Sums of squares for the gap of a 4-state chain with a matrix-product ground state

On an infinite chain with the states |0⟩, |1⟩, |2⟩, |3⟩, Ω has amplitudes ⋯A(s₁)A(s₂)⋯, where
A(0) = [[1,0], [0,−1]]
A(1) = [[0,2], [1,0]]
A(2) = [[0,1], [−1,0]]
A(3) = [[2,0], [0,−1]]
In H = Σhᵢ, each h projects 2 adjacent sites on the kernel of their density matrix in Ω. Bound the bulk gap Δ.

All bounds are rounded outwards (lower ones down, upper ones up). The percentage width comes from the printed bounds, as does the factor after “at least”, which is rounded down.

The entries of A(s₁)A(s₂) give the 2-site states that occur in Ω:
(1,1): |00⟩ + 2|03⟩ + 2|11⟩ − 2|12⟩ + |21⟩ − |22⟩ + 2|30⟩ + 4|33⟩
(1,2): 2|01⟩ + |02⟩ − 2|10⟩ − 2|13⟩ − |20⟩ − |23⟩ + 4|31⟩ + 2|32⟩
(2,1): −|01⟩ + |02⟩ + |10⟩ + 2|13⟩ − |20⟩ − 2|23⟩ − |31⟩ + |32⟩
(2,2): |00⟩ + |03⟩ + 2|11⟩ + |12⟩ − 2|21⟩ − |22⟩ + |30⟩ + |33⟩
They span 4 of 16 dimensions. Products of length 1 span all 2×2 matrices and 2 sites have exactly 4 zero-energy states. So on any longer stretch those differ only by their end indices, and Ω is the infinite chain's only one. The range of h, split into the parts P that it does not mix, is the orthogonal complement, spanned by these orthogonal vectors (squared norms in brackets):
P₁: φ₁ = |00⟩ + |22⟩ (2); φ₂ = |03⟩ − |30⟩ (2); φ₃ = |00⟩ − |11⟩ − |22⟩ (3); φ₄ = |00⟩ + 2|11⟩ + 2|21⟩ − |22⟩ − 2|33⟩ (14); φ₅ = |00⟩ − 3|03⟩ + 2|11⟩ − 7|12⟩ − 4|21⟩ − |22⟩ − 3|30⟩ − |33⟩ (90); φ₆ = 4|00⟩ − 21|03⟩ + 8|11⟩ + 14|12⟩ + 8|21⟩ − 4|22⟩ − 21|30⟩ + 20|33⟩ (1638)
P₂: φ₇ = |01⟩ + |10⟩ (2); φ₈ = |02⟩ + |20⟩ (2); φ₉ = |13⟩ + |31⟩ − |32⟩ (3); φ₁₀ = |01⟩ + |02⟩ − |10⟩ − |20⟩ − |31⟩ − |32⟩ (6); φ₁₁ = |01⟩ + |02⟩ − |10⟩ + 4|13⟩ − |20⟩ + 6|23⟩ + 4|32⟩ (72); φ₁₂ = 53|01⟩ − 55|02⟩ − 53|10⟩ + 44|13⟩ + 55|20⟩ − 42|23⟩ − 24|31⟩ + 20|32⟩ (16344)

The transfer map E(X) = ΣA(s)XA(s)ᵀ is [[5,5], [2,2]] on X₁₁,X₂₂ and [[−3,1], [1,−3]] on X₁₂,X₂₁. From (x + 4)(x + 2)x(x − 7) = 0 its top eigenvalue is λ = 7, with left eigenvector L = diag(1, 1) and right R = diag(5, 2). The next in modulus is −4, so the correlation length is 1.79.

Upper bound. Superpose, with phases zˣ = e^(ikx), the states in which site x has B in place of A, where B(0) = 2e₁₂ + e₂₁, B(1) = −4e₁₁, B(2) = e₁₁, B(3) = 2e₁₂ + e₂₁ in matrix units eᵢⱼ. A term of H feels only the copies with B under it, and each φ contributes:
φ | N = ⟨φ|BA + zAB⟩ | tr(N†LNR)/‖φ‖²
φ₁ | (−1+2z)e₁₂ + (1−2z)e₂₁ | 35/2 − 14 cos k
φ₂ | −2ze₁₂ + e₂₁ | 13/2
φ₃ | (5+2z)e₁₂ + (1+4z)e₂₁ | 143/3 + (80/3) cos k
φ₄ | (−11−6z)e₁₂ + (−3+2z)e₂₁ | 379/14 + (102/7) cos k
φ₅ | (15−20z)e₁₂ + (−10−24z)e₂₁ | 463/9 + (40/3) cos k
φ₆ | (−72−38z)e₁₂ + (−19+36z)e₂₁ | 1657/126 + (228/91) cos k
φ₇ | (−2−2z)e₁₁ + (2+2z)e₂₂ | 28 + 28 cos k
φ₈ | (−1+2z)e₁₁ + (1−2z)e₂₂ | 35/2 − 14 cos k
φ₉ | (−4−8z)e₁₁ + (1+2z)e₂₂ | 410/3 + (328/3) cos k
φ₁₀ | 3e₁₁ | 15/2
φ₁₁ | (−25+16z)e₁₁ + (7−4z)e₂₂ | 4535/72 − (514/9) cos k
φ₁₂ | (−41−40z)e₁₁ + (23−44z)e₂₂ | 1.305 + (1544/2043) cos k
The sum 417.29 + 110.05 cos k, over λ²tr(LR) = 343, is the energy per site: 0.8957 at k = π. Copies 0,1,2,3 sites apart overlap by 111/49, −333/343, 198/343, −0.336, and the Fourier sum of all overlaps is the squared norm per site, 243/35. So Δ ≤ 0.130. The single mode Σₓe^(ikx)(Oₓ − ⟨O⟩)Ω with O = |1⟩⟨3| and k = π gives 0.391. Optimizing B on 1, 2, 3, 4 sites (12, 48, 192, 768 parameters, 5 s) gives Δ ≤ 0.1268, 0.1262, 0.1262, 0.1262 at k = π.

A short certificate, checked exactly, is M = {h₁,h₂} + 0.5h₁ + 0.45h₂ ≥ 0, with h² = h. The anticommutators have total weight 1 at distance 1, as in H², and farther terms commute and have products ≥ 0. So the translates of M add up to at most H² − 0.05H, and Δ ≥ 0.05.

Lower bounds. Let εₘ be the least nonzero level of m consecutive terms with open ends. Terms more than 1 apart commute, so their products are ≥ 0, and ‖h‖ ≤ 1. Squaring the block and adding its translates, as Knabe did, then gives Δ ≥ (mεₘ − 1)/(m − 1). Gosset and Mozgunov's weights j(m + 1 − j) on the terms give (25/21)(ε₄ − 1/5) at m = 4. More flexibly, a semidefinite program makes Σᵢⱼhᵢhⱼ/(m − |i − j|) − γΣhᵢ/m + Y⊗1 − 1⊗Y ≥ 0 on the block, where Y acts on the excited states of m − 1 terms, within each class of strings that they connect. Over all translates Y cancels and only distant products are missing, so H² ≥ γH and Δ ≥ γ.
m | largest matrix | εₘ ≥ | Knabe | Gosset–Mozgunov | unknowns in Y | γ | seconds
2 | 32 | 0.5270 | 0.054 | 0.054 | 42 | 0.0869 | 0.04
3 | 128 | 0.3620 | 0.043 | 0.0861 | 930 | 0.1215 | 2
4 | 512 | 0.2801 | 0.0401 | 0.0953 | – | not run | 0.4

What mattered at m = 3. Each version of that inequality is limited by a worst block state (uncertified), whose products at distance 0, 1, … add up to about the best γ, in units of its energy. With Y = 0 it has 25, 50, 25% of its energy on successive terms, whereas Y forces equal shares.
version | % of its energy in the leading parts of h | products by distance | γ
Y = 0 | P₂: 65, P₁: 35 | 1.0000, −0.9576, 0.0030 | 0.0454
no products beyond distance 1 | P₂: 57, P₁: 43 | 1.000, −0.889 | 0.111
full | P₂: 60, P₁: 40 | 1.000, −0.880, 0.002 | 0.1215
The best trial state puts 40, 60% of its energy in P₁, P₂.

So 0.1215 ≤ Δ ≤ 0.1262, a width of 3.7% of the upper bound. The level ε₄ exceeds Δ by a factor of at least 2.2. A ring of 7 sites has gap 0.203 (uncertified), but these bounds are for the infinite chain.